Four strictly correlated electrons in a Gaussian cloud

In continuous three-dimensional space, four electrons have a density ρ ∝ exp(−r²). Pairs at distance d repel with w = 1/d. V is the least mean repulsion of any plan, a joint distribution of the 4 positions with density ρ.

Bounds on V are rounded outwards (lower ones down, upper ones up), and percentages come from the printed numbers.

A first bound uses only ∫r²ρ = 4·1.5 = 6. As Σ_{i<j} d² = 4Σ|r_i|² − |Σr_i|², the mean d² of the 6 pairs is at most (2/3)·6 = 4, and since w is falling and convex in d², V is at least 6 times w at that d²: V ≥ 3.00.

Upper bounds. The mean number N(r) within r is 1, 2, … at r = 0.779, 1.09, 1.43. Cut ρ into 1600 thin shells of equal weight, deal them into 400 equally likely configurations, optimize each one's angles and rotate it at random. Placing electrons at N(r) = t, 1 + t, 2 + t, … for 0 < t < 1 gives V ≤ 3.39393, the zigzag t, 2 − t, 2 + t, 4 − t gives 3.34762, and annealing the deal gives 3.34327 (2 s).

Lower bounds. Suppose w ≥ g = u(r) + u(r′) + Σ_{l≤L} K_l(r, r′) P_l(cos θ) at all radii and mutual angles θ, where each kernel K_l is positive semidefinite. Summed over all pairs and self-pairs, its term is a sum of squared multipole moments, which average at least those of ρ (zero for l > 0). So V ≥ 3∫ρu + ½∬ρρK₀ − ½Σ∫ρK_l(r, r). A semidefinite program finds g in 18 radial splines, and interval arithmetic checks it everywhere, lowering it slightly where needed. Gaps to the best plan are relative to its repulsion:
L | unknowns | V ≥ | gap | time | g at r = r′ = 1.1
0 | 171 | 2.82383 | 16% | 3 s | 0.455
1 | 342 | 3.34290 | 0.011% | 6 s | 0.627 + 0.209 cos θ
2 | 513 | 3.34291 | 0.011% | 6 s | 0.627 + 0.210 cos θ
3 | 684 | no gain | 0.011% | 7 s | 0.627 + 0.210 cos θ
Terms of g under 0.0005 in size are left out.

So 3.34291 ≤ V ≤ 3.34327. What follows is uncertified.

The bound's derivative approximates the Kantorovich potential v = δV/δρ; a trap −v would balance the repulsion. The last three columns are averages over the best plan, for an electron at r and for the count within r:
r | N(r) | ρ | v − v(2) | r² × outward force | distance to nearest neighbour | count's variance
0.42 | 0.20 | 0.60 | 1.21 | 0.13 | 1.5 | 0.16
0.63 | 0.60 | 0.48 | 1.04 | 0.35 | 1.4 | 0.24
0.78 | 1.00 | 0.39 | 0.900 | 0.56 | 1.4 | 0.15
0.91 | 1.41 | 0.31 | 0.782 | 0.75 | 1.4 | 0.45
1 | 1.71 | 0.26 | 0.702 | 0.88 | 1.4 | 0.65
1.1 | 2.04 | 0.21 | 0.615 | 1.03 | 1.4 | 0.76
1.3 | 2.65 | 0.13 | 0.451 | 1.32 | 1.5 | 0.54
1.4 | 2.92 | 0.10 | 0.375 | 1.45 | 1.5 | 0.26
1.6 | 3.35 | 0.056 | 0.235 | 1.69 | 1.7 | 0.23
2 | 3.82 | 0.013 | 0 | 2.08 | 2.2 | 0.15

How closely the rounded series for g follow w at r = r′ = 1.1:
θ | w | L = 1 | L = 2 | L = 3
15° | 3.482 | 0.829 | 0.830 | 0.830
30° | 1.756 | 0.808 | 0.809 | 0.809
45° | 1.188 | 0.775 | 0.775 | 0.775
60° | 0.909 | 0.732 | 0.732 | 0.732
75° | 0.747 | 0.681 | 0.681 | 0.681
90° | 0.643 | 0.627 | 0.627 | 0.627
105° | 0.573 | 0.573 | 0.573 | 0.573
120° | 0.525 | 0.523 | 0.522 | 0.522
150° | 0.471 | 0.446 | 0.445 | 0.445
180° | 0.455 | 0.418 | 0.417 | 0.417

Each program's dual is a relaxed pair distribution. In any plan 4 + 2⟨Σ_{i<j} P_l(cos θ)⟩ is a mean square, but these distributions need to keep it nonnegative only for l ≤ L:
l | L = 1 | L = 2 | L = 3 | plan
1 | 0.1 | 0.1 | 0.1 | 0.1
2 | 0.2 | 0.2 | 0.2 | 0.2
3 | 8 | 8 | 8 | 8
4 | 4 | 4 | 4 | 4
5 | 0.9 | 0.9 | 0.9 | 0.9
6 | 6 | 6 | 6 | 6

Some of the plan's configurations, as radii and angles from the outermost, with their repulsion before rounding:
1.4 at 0°, 1.4 at 113°, 1.4 at 113°, 0.33 at 103°: repulsion 3.30
1.6 at 0°, 1.2 at 111°, 1.1 at 109°, 0.49 at 97°: repulsion 3.38
1.7 at 0°, 1.1 at 108°, 1.0 at 107°, 0.59 at 96°: repulsion 3.39
1.7 at 0°, 1.3 at 112°, 0.79 at 101°, 0.67 at 98°: repulsion 3.38
1.8 at 0°, 1.2 at 112°, 0.74 at 99°, 0.72 at 99°: repulsion 3.38